Certifying the spin gap of an open chain of 8 sites in the Hubbard model

The eight sites have one orbital each, and the seven bonds are 1–2–…–8. The Hamiltonian is H = −t Σ hᵢⱼ + U Σ nᵢ↑nᵢ↓, where hᵢⱼ = Σσ (c†ᵢσ cⱼσ + h.c.) hops along a bond. Here t = 1 and U = 4, so energies are in units of t.

For eight electrons in this finite lattice model, E(S) is the lowest energy with total spin S. Which spin lies lowest, and by how much?

Bounds are rounded outwards (lower ones down, upper ones up). Gaps and percentages come from the rounded numbers.

The one-electron levels are ±1.879, ±1.532, ±1 and ±0.347, so eight free electrons close a shell below a gap of 0.694. Site by site, the frontier orbitals are (0.46, 0.16, −0.41, −0.30, 0.30, 0.41, −0.16, −0.46) at −0.347 and (0.46, −0.16, −0.41, 0.30, 0.30, −0.41, −0.16, 0.46) at 0.347. Sites 1, 3, 5 and 7 form one sublattice, against four in the other, so Lieb's theorem gives S = 0, but not the size of the gap. The table has the first four of the five possible spins.

S | multiplets | free electrons | E(S) ≤ (numerical eigenvector)
0 | 1,764 | −9.52 | −4.235
1 | 2,352 | −8.82 | −3.916
2 | 720 | −6.82 | −2.972
3 | 63 | −3.76 | −1.597

The trial states suggest Δ = E(1) − E(0) ≈ 0.319, but a positive lower bound on Δ needs a lower bound on E(1) above −4.235. We minimize ⟨H⟩ over moments for which ⟨A†B⟩ is a positive semidefinite matrix, and verify the dual solution in interval arithmetic. The sector enters as ⟨A†Z⟩ = 0 for Z = Σnᵢ − 8 and the total Sᶻ − S and S⁺, which annihilate a multiplet's top state. Moments are averaged over particle–hole conjugation and the symmetry (1↔8, 2↔7, 3↔6, 4↔5). Rung 0 draws A and B from 1, cᵢσ, nᵢ, nᵢ↑nᵢ↓, cᵢ↑cᵢ↓ and the spins Sᵢ, and each later rung adds a family, all together with adjoints, spin-rotated images and i ↔ j.

rung | added | moments | seconds | E(0) ≥ | E(1) ≥ | Δ ≥ | Δ ≤
0 | – | 78 and 132 | 0.07 | −9.518 | −8.823 | −4.588 | 5.602
1 | nᵢ↓cᵢ↑ on the 8 sites | 100 and 176 | 0.07 | −4.863 | −4.424 | −0.189 | 0.947
2 | Sᶻᵢcⱼ↑ + S⁻ᵢcⱼ↓ on the 7 bonds | 163 and 308 | 0.1 | −4.489 | −4.124 | 0.111 | 0.573
3 | Sᶻᵢcₖ↑ + S⁻ᵢcₖ↓ on the 6 pairs i, k two bonds apart | 248 and 482 | 0.2 | −4.370 | −4.070 | 0.165 | 0.454
4 | c†ᵢσ cⱼσ′ and cᵢσ cⱼσ′ on the 7 bonds | 323 and 649 | 0.3 | −4.367 | −4.065 | 0.170 | 0.451
5 | c†ⱼ↓cᵢ↑cᵢ↓ on the 7 bonds | 433 and 879 | 0.7 | −4.353 | −4.033 | 0.202 | 0.437
6 | nᵢcⱼ↑ on the 7 bonds | 573 and 1169 | 1.3 | −4.313 | −4.000 | 0.235 | 0.397
7 | the spin-½ parts of c†cc, one factor per site, on the 6 connected triples | 1008 and 2095 | 5.7 | −4.281 | −3.962 | 0.273 | 0.365

Rung 2 is the first to prove Δ > 0, and the last bracket is 29% as wide as the expected gap. For the other spins, rung 1 without the condition on S⁺ gives E(S) ≥ −3.433 for all S ≥ 2. So the ground state is a singlet, and these bounds put every other spin at least 0.273 higher. Here the sectors are small enough for verified Cholesky factorizations of H − E. With the numerical eigenvectors they give −4.2359 ≤ E(0) ≤ −4.2358 and −3.9165 ≤ E(1) ≤ −3.9164, so 0.3193 ≤ Δ ≤ 0.3195. The differences of each rung's two lower bounds, 0.439, 0.365, 0.300, 0.302, 0.320, 0.313 and 0.319 from rung 1 on, are only estimates. At rung 7, a rotation-invariant mixture with only ⟨S²⟩ ≥ 2 has 1008 moments and gives E(1) ≥ −4.196, a loss of 0.234. Keeping Sᶻ = 1 but dropping the condition on S⁺ gives −3.962, with no loss at these digits.

Some uncertified moments at rung 7, beside the symmetry-averaged trial states', are:

moment | S = 0, optimum | S = 0, trial | S = 1, optimum | S = 1, trial
⟨Sᶻ₁⟩ | 0.000 | 0.000 | 0.285 | 0.294
⟨Sᶻ₂⟩ | 0.000 | 0.000 | −0.048 | −0.075
⟨Sᶻ₃⟩ | 0.000 | 0.000 | 0.198 | 0.221
⟨Sᶻ₄⟩ | 0.000 | 0.000 | 0.065 | 0.059
⟨h₁₂⟩ | 1.245 | 1.283 | 0.997 | 1.021
⟨h₂₃⟩ | 0.786 | 0.740 | 0.999 | 1.012
⟨h₃₄⟩ | 1.159 | 1.178 | 0.769 | 0.707
⟨h₄₅⟩ | 0.822 | 0.782 | 1.136 | 1.175
electrons per orbital at −1.000 | 1.695 | 1.686 | 1.631 | 1.647
electrons per orbital at −0.347 | 1.486 | 1.507 | 1.084 | 1.058
electrons per orbital at 0.347 | 0.514 | 0.493 | 0.916 | 0.942
electrons per orbital at 1.000 | 0.305 | 0.314 | 0.369 | 0.353

For other values of U the first rungs give these lower bounds on Δ.

U | E(0) ≤ | E(1) ≤ | difference | rung 1 | rung 2 | rung 3 | rung 4 | rung 5 | rung 6 | rung 7
−8 | −34.420 | −28.906 | 5.514 | 4.119 | 4.697 | 4.829 | 4.946 | 5.116 | 5.249 | 5.361
−2 | −14.225 | −12.995 | 1.230 | 0.879 | 0.986 | 1.021 | 1.082 | 1.154 | 1.186 | 1.212
1 | −7.694 | −7.138 | 0.556 | 0.452 | 0.507 | 0.519 | 0.522 | 0.539 | 0.547 | 0.552
2 | −6.225 | −5.768 | 0.457 | 0.165 | 0.334 | 0.357 | 0.363 | 0.398 | 0.421 | 0.440
8 | −2.420 | −2.236 | 0.184 | −0.272 | −0.013 | 0.070 | 0.072 | 0.085 | 0.106 | 0.130
16 | −1.262 | −1.165 | 0.097 | −0.171 | −0.031 | 0.040 | 0.041 | 0.044 | 0.049 | 0.058